A random-field ferromagnet on the square-kagome lattice, repeating every 24 sites

The infinite square-kagome lattice has sites (−1,−1), (1,−1), (−1,1), (1,1) of type A and (3,0), (0,3) of type B, repeated with periods (6,0) and (0,6), with metric R² = x² + y². Spins σ = ±1 have H = −Σ J σσ′ − Σ η σ, with bonds on the pairs at R² = 4 and those at 5. The couplings have periods (12,0) and (0,12). A cell's sites are a (−1,−1), b (1,−1), c (5,−1), d (7,−1), e (3,0), f (9,0), g (−1,1), h (1,1), i (5,1), j (7,1), k (0,3), l (6,3), m (−1,5), n (1,5), o (5,5), p (7,5), q (3,6), r (9,6), s (−1,7), t (1,7), u (5,7), v (7,7), w (0,9), x (6,9). Two letters name a bond, which may cross into the next cell. Unless listed, J = 1 and η = 0.

Sample 1: η = 1 on b, i; η = −3 on f, h, t; η = 3 on p, v.
Sample 2: η = −1 on d, n, u; η = 1 on i, w; η = −2 on c, g, l; η = 2 on a, h, k, m, r; η = −3 on t; η = 3 on f, p, v; η = −4 on b, j, s; η = 4 on x.
Sample 3: η = −1 on n, t, v; η = 1 on c, i; η = −2 on p, s; η = −3 on f, j, l; η = −4 on a, k, o, r; η = 4 on e.
Sample 4: η = −1 on w; η = 1 on b, f, o, r, s, t; η = −2 on u; η = 2 on h, q; η = −3 on n; η = 3 on d; η = −4 on j, l, v; η = 4 on a, c, e, p.

Bound each sample's ground-state energy per cell, E₀, over all configurations of the infinite lattice.

Per cell, E = −S + 2W, where S is the sum of the strengths |J| and |η|, and W is that sum over the broken (positive) terms. A path of bonds between opposite fields, written [a…b], must break a bond or an end's field. If such paths are weighted so that those through each term add to at most its strength, their total weight is at most W. Those tried here repeat no letter and have at most 6 terms.

Sample 1 has S = 65. Its shortest candidate has 3 terms ([bh]), and the best weights give W ≥ 1. Breaking bh in every cell would pay for it, but gives [baf] no break. Allowing up to 4, 5, 6 terms (6, 23, 72 candidates) gives 2, 6, 8.
The certificate puts weight 1 on [bh], [hei], [fjlp], [fdxv], [prst], [tquv], [hkmrv], [poqnt]. So E₀ ≥ −65 + 2·8 = −49.
Setting σ = +1 only on p, r, v breaks lp, mr, op, rs, uv, vx, b, i (a single letter is a field), so W = 8 and E₀ = −49. The shortest paths proved 13% of W.

Sample 2 has S = 97. Its shortest candidates have 3 terms ([ab], [ag], [bh], [bw], [ci], [cx], [df], [dx], [fg], [fj], [gh], [gk], [ij], [il], [kn], [lp], [mn], [ms], [rs], [sw], [tw], [uv], [ux]), and the best weights give W ≥ 14. Breaking ab, bh, cx, fj, lp, ms, rs, d, g, i, n, u, w in every cell would pay for these, but gives [awt] no break. Allowing up to 4, 5 terms (79, 229 candidates) gives 19, 20.
The certificate puts weight 1 on [ab], [bh], [bw], [cx], [dx], [fj], [fg], [gk], [ij], [lp], [ms], [mn], [rs], [uv], [aws], [beh], [fdj], [knt], [lop], [tqux]. So E₀ ≥ −97 + 2·20 = −57.
Setting σ = +1 only on a, f, g, h, k, m, p, r, v, x breaks ab, aw, bh, cx, df, dx, eh, fj, kn, lp, mn, ms, op, rs, uv, ux, g, i, w, so W = 20 and E₀ = −57. The shortest paths proved 70% of W.

Sample 3 has S = 86. Its shortest candidates have 3 terms ([ij], [il]), and the best weights give W ≥ 1. Breaking i in every cell would pay for these, but gives [abe] no break. Allowing up to 4, 5 terms (16, 70 candidates) gives 5, 6.
The certificate puts weight 1 on [ij], [abe], [cdf], [ehk], [eil], [ecxv]. So E₀ ≥ −86 + 2·6 = −74.
Setting σ = −1 on the whole cell breaks c, e, i, so W = 6 and E₀ = −74. The shortest paths proved 17% of W.

Sample 4 has S = 95. Its shortest candidates have 3 terms ([aw], [bw], [dj], [fj], [lo], [lp], [nq], [nt], [ou], [pv], [qu], [rv], [sw], [tw]), and the best weights give W ≥ 10. Breaking dj, fj, lp, nq, nt, pv, qu, rv, o, w in every cell would pay for these, but gives [cij] no break. Allowing up to 4 terms (62 candidates) gives 16.
The certificate puts weight 1 on [dj], [fj], [lp], [nt], [nq], [pv], [qu], [rv], [sw], [cij], [cxu], [dxv], [eil], [hkn], [lop], [ouv]. So E₀ ≥ −95 + 2·16 = −63.
Setting σ = −1 only on i, j, l, u, v, x breaks ci, cx, dj, dx, ei, fj, lo, lp, ou, pv, qu, rv, n, w, so W = 16 and E₀ = −63. The shortest paths proved 63% of W.

All this took 2 s.